Lower bounds from spin-reflection positivity for an acyclic C₁₀H₁₂ non-Kekulé diradical in the Pariser–Parr–Pople model

The molecule is C₁₀H₁₂, with the SMILES [CH2]C(=C)C=C(C=C)C([CH2])=C. Its 10 carbons, numbered in that order, have one π orbital each, and the nine bonds are 1–2–3, 4–5–6–7, 8–9, 2–4, 5–8 and 8–10. The Hamiltonian is H = −t Σ hᵢⱼ + U Σ nᵢ↑nᵢ↓ + Σ Vᵢⱼ(nᵢ − 1)(nⱼ − 1), where hᵢⱼ = Σσ (c†ᵢσ cⱼσ + h.c.) hops along a bond. Here t = 2.4 eV and U = 8 eV. The geometry is idealized as flat, with bonds of 1.4 Å and 120° angles; 1–2–4–5, 2–4–5–8, 4–5–6–7 and 4–5–8–9 are trans. The last sum has each pair of atoms once. At r Å apart, Vᵢⱼ is the screened form U/(2√(1 + 0.6117r²)) rounded to 0.01 eV, which at the shortest distances gives 2.70 eV at 1.40 Å, 1.87 eV at 2.42 Å and 1.66 eV at 2.80 Å.

E(M) is the lowest energy of this finite lattice model with 10 π electrons and Sᶻ = M, that is, with total spin at least M. We certify these energies and the spin gap.

Bounds are rounded outwards (lower ones down, upper ones up), unless marked ≈. Differences and percentages come from the printed numbers, and errors marked < are rounded up.

Atoms 1, 3, 4, 6 and 8 form one sublattice, against five in the other, and we start from half the difference, M = 0. Exchange particles and holes for the down spins, with a sign on one sublattice. A state becomes a 252×252 matrix W, indexed by the occupations a of five up electrons and b of five down holes. H acts as L(W) = TW + WT + D∘W, where T is the spinless hopping, ∘ multiplies entries, and D(a, b) = ½Σᵢⱼ Vᵢⱼ(aᵢ − bᵢ)(aⱼ − bⱼ) with Vᵢᵢ = 8 eV. Moving one electron from atom 1 to 2 costs D = 8 − 2.7 = 5.3 eV. The matrix V has no eigenvalue below 4.63 eV, so the cross term −a·Vb is minus a Gram matrix.

Replacing a Hermitian W by |W| can't raise that term and changes no other, so some lowest state has W₀ ⪰ 0 (Lieb). If W ≻ 0 and L(W) ⪰ eW, then E(0) tr(W₀W) = tr(W₀L(W)) ≥ e tr(W₀W). This matrix form of Barta's bound needs only 252×252 factorizations for 63,504 amplitudes. The Hückel levels are ±5.170, ±3.961, ±2.851, ±1.137 and 0 (twice) eV. W = 1 has L(W) = 2T, so the lowest five give e ≈ 2×(−13.119) = −26.238 eV. The best determinant found gives −15.08039 eV and a converged Lanczos vector −16.53857 eV. Errors below are measured from the latter, as shares of the correlation energy between the two, 1.45818 eV.

The matrix exp(−βT) is a projected spin-density-wave state, and multiplying its entries by exp(−gD), a Jastrow factor, keeps it positive (β and g are in 1/eV). With tr W² = 1 and δ = 10⁻⁷ added to the diagonal, the largest e and the Rayleigh quotient bracket E(0) (a dash is below −100):

β | g = 0 | g = 0.02 | g = 0.05 | g = 0.07 | g = 0.1
0.2 | [−18.6, −13.8] | [−19.0, −13.3] | [−19.6, −12.3] | [−20.0, −11.6] | [−20.7, −10.5]
0.4 | [–, −15.4] | [−46, −15.74] | [−17.8, −15.71] | [−17.8, −15.4] | [−18.4, −14.7]
0.5 | [–, −15.3] | [−71, −15.80] | [−21.3, −16.07] | [−17.36, −15.99] | [−17.9, −15.5]
1 | [–, −14.4] | [–, −15.2] | [−43, −16.02] | [−30, −16.26] | [−23.6, −16.24]
2 | [–, −13.9] | [–, −14.8] | [−67, −15.74] | [−54, −16.08] | [−48, −16.18]
5 | [–, −13.8] | [–, −14.6] | [–, −15.63] | [−99, −15.99] | [−95, −16.12]

The best lower bound here, at β = 0.5 and g = 0.07, errs by 56%, and the best upper bound, at β = 1 and g = 0.07, by 19%. The latter state's own lower bound is worse than that of W = 1. Lanczos vectors grown from W = 1 needn't be positive, so δ is tuned for their lower bounds.

steps | least eigenvalue of W | δ | E(0) ≥ | error | E(0) ≤ | error
4 | −0.02 | 0.1 | −19.91 | 231% | −14.448 | 143%
8 | −0.007 | 0.03 | −18.12 | 108% | −16.313 | 15%
12 | −0.002 | 0.03 | −18.81 | 156% | −16.506 | 2.2%
16 | −3×10⁻⁴ | 0.003 | −18.35 | 124% | −16.5348 | 0.26%
24 | −10⁻⁵ | 3×10⁻⁴ | −16.615 | 5.2% | −16.53856 | 0.00069%
32 | 2×10⁻⁵ | 10⁻⁵ | −16.5400 | 0.098% | −16.53857 | <0.0007%

After 81 Lanczos steps, W's eigenvalues begin 0.618, 0.618, 0.182, 0.182 and 0.169. With δ = 10⁻⁹ it proves −16.53858 ≤ E(0) ≤ −16.53857 eV, in 0.5 s. Other sectors go the same way.

M | size of W | free electrons | E(M) ≥ | E(M) ≤ | E(M) − E(M − 1)
0 | 252 | −26.238 | −16.5386 | −16.5385 | –
1 | 210 | −26.238 | −16.4874 | −16.4873 | [0.0511, 0.0513]
2 | 120 | −23.964 | −15.2252 | −15.2251 | [1.2621, 1.2623]
3 | 45 | −18.262 | −11.6590 | −11.6589 | [3.5661, 3.5663]
4 | 10 | −10.340 | −6.4558 | −6.4557 | [5.2031, 5.2033]
5 | 1 | 0.000 | 0.0000 | 0.0000 | [6.4557, 6.4558]

So the ground state is a singlet, and the lowest state of higher spin is 0.0511 to 0.0513 eV above it, against 0.000 eV for free electrons.